24 strictly correlated electrons in a super-Gaussian dot with a super-Gaussian core

In the continuous plane, 24 electrons have a density ρ that is the sum of a part ∝ exp(−r³), holding 2, and a part ∝ exp(−r³/27), holding 22. Pairs at distance d repel with w = 1/d. V is the least mean repulsion of any plan, a joint distribution of the 24 positions with density ρ.

Bounds on V are rounded outwards (lower ones down, upper ones up), and percentages come from the printed numbers unless stated otherwise.

A first bound uses only ∫r²ρ ≈ 2·0.659 + 22·5.94 ≈ 132. As Σ_{i<j} d² = 24Σ|r_i|² − |Σr_i|², the mean d² of the 276 pairs is at most (2/23)·132 ≈ 11.5, and since w is falling and convex in d², V is at least 276 times w at that d²: V ≥ 81.

Upper bounds. The mean number N(r) within r is 1, 2, … at r = 0.455, 0.653, 0.817, 0.968, 1.11, 1.26, 1.39, 1.53, 1.66, 1.79, 1.92, 2.04, 2.17, 2.29, 2.42, 2.55, 2.69, 2.83, 2.99, 3.17, 3.37, 3.63, 4.01. Cut ρ into 2400 thin annuli of equal weight, deal them into 100 equally likely configurations, optimize each one's angles and rotate it at random. Placing electrons at N(r) = t, 1 + t, 2 + t, … for 0 < t < 1 gives V ≤ 115.808, the zigzag t, 2 − t, 2 + t, 4 − t, 4 + t, … gives 115.662, and annealing the deal gives 115.543 (15 s).

Lower bounds. Suppose w ≥ g = u(r) + u(r′) + Σ_{l≤L} K_l(r, r′) cos lθ at all radii and mutual angles θ, where each kernel K_l is positive semidefinite. Summed over all pairs and self-pairs, its term is a sum of squared multipole moments, which average at least those of ρ (zero for l > 0). So V ≥ 23∫ρu + ½∬ρρK₀ − ½Σ∫ρK_l(r, r). A semidefinite program finds g in 22 radial splines, and interval arithmetic checks it everywhere, lowering it slightly where needed. Gaps to the best plan are relative to its repulsion:
L | unknowns | V ≥ | gap | time | g at r = r′ = 2
0 | 253 | 77.138 | 33% | 4 s | 0.250
1 | 506 | 99.267 | 14% | 8 s | 0.353 + 0.156 cos θ
2 | 759 | 107.987 | 6.5% | 7 s | 0.414 + 0.246 cos θ + 0.082 cos 2θ
3 | 1012 | 111.947 | 3.1% | 10 s | 0.456 + 0.312 cos θ + 0.137 cos 2θ + 0.049 cos 3θ
4 | 1265 | 113.854 | 1.5% | 14 s | 0.485 + 0.356 cos θ + 0.172 cos 2θ + 0.079 cos 3θ + 0.028 cos 4θ
6 | 1771 | 115.188 | 0.31% | 18 s | 0.523 + 0.419 cos θ + 0.225 cos 2θ + 0.123 cos 3θ + 0.063 cos 4θ + 0.029 cos 5θ + 0.010 cos 6θ
8 | 2277 | 115.435 | 0.093% | 32 s | 0.539 + 0.446 cos θ + 0.248 cos 2θ + 0.142 cos 3θ + 0.080 cos 4θ + 0.042 cos 5θ + 0.020 cos 6θ + 0.008 cos 7θ + 0.002 cos 8θ
12 | 3289 | 115.450 | 0.080% | 65 s | 0.540 + 0.448 cos θ + 0.250 cos 2θ + 0.145 cos 3θ + 0.082 cos 4θ + 0.043 cos 5θ + 0.021 cos 6θ + 0.009 cos 7θ + 0.003 cos 8θ + 0.001 cos 9θ
Terms of g under 0.0005 in size are left out.

So 115.450 ≤ V ≤ 115.543. What follows is uncertified. In the best plan, multipole fluctuations account for 3% of the unrounded gap (l = 0), 4% (l = 1), 5% (l = 2), 4% (l = 3), 2% (l = 4), 3% (l = 5) and 3% (l = 6). The rest is any other l, w − g on the plan's pairs, and discretization.

The bound's derivative approximates the Kantorovich potential v = δV/δρ; a trap −v would balance the repulsion. The last three columns are averages over the best plan, for an electron at r and for the count within r:
r | N(r) | ρ | v − v(4.7) | r² × outward force | distance to nearest neighbour | count's variance
0.2 | 0.20 | 1.6 | 9.59 | 0.03 | 0.84 | 0.2
0.35 | 0.60 | 1.5 | 9.44 | 0.17 | 0.81 | 0.2
0.84 | 3.15 | 1.2 | 8.50 | 1.72 | 0.85 | 0.3
1.2 | 5.61 | 0.93 | 7.57 | 3.84 | 0.93 | 0.9
1.6 | 8.52 | 0.75 | 6.48 | 7.01 | 1.0 | 0.9
1.9 | 10.86 | 0.67 | 5.66 | 9.87 | 1.1 | 0.3
2.2 | 13.27 | 0.58 | 4.85 | 12.96 | 1.2 | 0.6
2.5 | 15.63 | 0.48 | 4.05 | 16.40 | 1.3 | 0.5
2.9 | 18.44 | 0.35 | 3.05 | 20.25 | 1.4 | 0.4
3.3 | 20.66 | 0.23 | 2.15 | 22.36 | 1.6 | 0.5
4.3 | 23.45 | 0.045 | 0.485 | 24.56 | 2.1 | 0.3
4.7 | 23.79 | 0.018 | 0 | 24.66 | 2.5 | 0.2

How closely the rounded series for g follow w at r = r′ = 2 (rounded and not yet lowered, they can slightly exceed it):
θ | w | L = 1 | L = 2 | L = 4 | L = 12
15° | 1.915 | 0.504 | 0.723 | 1.048 | 1.339
30° | 0.966 | 0.488 | 0.668 | 0.865 | 0.944
45° | 0.653 | 0.463 | 0.588 | 0.653 | 0.652
60° | 0.500 | 0.431 | 0.496 | 0.484 | 0.498
75° | 0.411 | 0.393 | 0.407 | 0.386 | 0.410
90° | 0.354 | 0.353 | 0.332 | 0.341 | 0.354
105° | 0.315 | 0.313 | 0.279 | 0.314 | 0.316
120° | 0.289 | 0.275 | 0.250 | 0.286 | 0.290
150° | 0.259 | 0.218 | 0.242 | 0.249 | 0.259
180° | 0.250 | 0.197 | 0.250 | 0.250 | 0.250

Each program's dual is a relaxed pair distribution. In any plan 24 + 2⟨Σ_{i<j} cos lθ⟩ is a mean square, but these distributions need to keep it nonnegative only for l ≤ L:
l | L = 1 | L = 2 | L = 4 | L = 12 | plan
1 | 0.1 | 0.1 | 0.2 | 0.3 | 0.4
2 | −519 | 0.8 | 0.4 | 1.1 | 0.7
3 | 91 | −501 | 3 | 0.5 | 1.0
4 | 548 | 108 | 2.7 | 6 | 6
5 | −85 | 66 | −414 | 5 | 5
6 | −470 | 503 | 132 | 3 | 4